Laser alignment of singlet GeH₂ at 2000 GW/cm²

Treat singlet GeH₂ as a rigid rotor with polarizabilities 6.08, 6.39 and 4.47 Å³ along its principal axes of inertia a, b and c (B3LYP/def2-TZVPPD), in a linearly polarized, nonresonant laser. With no angular momentum about the polarization, a state is a function of the polarization's direction n = (x, y, z) in that frame. In GHz, with L = −i n×∇ on the unit sphere, rounded rotational constants, a coupling of 0.3163 per Å³·GW/cm² and an isotropic shift dropped,

H = 204 L_x² + 194 L_y² + 99.4 L_z² − 1020x² − 1210y².

Ignoring nuclear spin, bound the ground level E, the distance δ to the lowest level that is odd under n → −n, and the alignment ⟨y²⟩. All claims are about this model, not about experiment.

Bounds, including derived ones, are rounded outwards (lower ones down, upper ones up). Percentages come from the printed numbers.

Write X = x², Y = y² and Z = z², so that X + Y + Z = 1. Since ‖(iL_x − w·yz)ψ‖² ≥ 0, L_x² ≥ w(Z − Y) − w²YZ for any real w, and cyclically for the other axes. The choices w = (−1.63, 1.202, 0.66) give

204 L_x² ≥ −332.52(Z − Y) − 542.0076YZ,
194 L_y² ≥ 233.188(X − Z) − 280.291976ZX,
99.4 L_z² ≥ 65.604(Y − X) − 43.29864XY,

so H ≥ U ≈ −852.42X − 811.88Y − 565.71Z − 542.01YZ − 280.29ZX − 43.3XY. A quadratic on a triangle is lowest at a corner, or at a stationary point of an edge or of the inside. The corners give −852.42, −811.88 and −565.71, and the stationary points −852.24 at (0, 0.727, 0.273), −852.46 at (0.968, 0.032, 0) and −852.48 at (0.771, 0.173, 0.056). Hence E ≥ −852.5, where the potential alone gives −1210.

The table shows what each square is worth, with the other w's optimized again. If the w's add to zero, U is the local energy of the exponential of a quadratic form, as in Barta's method. Slack is the distance to the best upper bound below, −822.9217139, relative to the zero-point energy 387.

choice | bound | slack
all three free | −852.5 | 7.6%
sum zero: (−1.65, 1.114, 0.536) | −857.5 | 8.9%
without 204 L_x² | −1010 | 48%
without 194 L_y² | −931 | 28%
without 99.4 L_z² | −881.9 | 15%

From above, a constant has energy −2230/3, so E ≤ −743.3, too high by 21% of the zero-point energy. To converge, keep the spherical harmonics of one parity up to degree J (Ritz's upper bound), and among the rest replace the potential by −1210. That lowers H and leaves only degree J + 2 coupled, while higher degrees lie above 99.4(J + 4)(J + 5) − 1210.

J (even, odd) | E | odd level | δ | time
0, 1 | [−876, −743] | [−663, −626] | [80, 250] | 9 ms
2, 3 | [−823.2, −821.8] | [−654.36, −654.17] | [167.4, 169.1] | 10 ms
4, 5 | [−822.9220, −822.9192] | [−654.33501, −654.33479] | [168.584, 168.588] | 10 ms
6, 7 | [−822.9217157, −822.9217139] | [−654.33499243, −654.33499229] | [168.586, 168.587] | 20 ms

This passes the three squares at J = 2. Without the laser δ would be 293.4, so it is now 0.57 of that. E is concave in the coefficient 1210 of −y², with slope −⟨y²⟩. It is at least −818.538 at 1200 and −827.334 at 1220, and at most −822.921 midway. So (−818.538 + 822.921)/10 ≤ ⟨y²⟩ ≤ (−822.921 + 827.334)/10, and the b axis of singlet GeH₂ has 0.4383 ≤ ⟨y²⟩ ≤ 0.4413. The last Ritz state has means (0.349, 0.44, 0.212) for (X, Y, Z), uncertified.

Gaps and ratios use the printed bounds unless stated. Intermediate decimals and uncertified values are each rounded from full precision.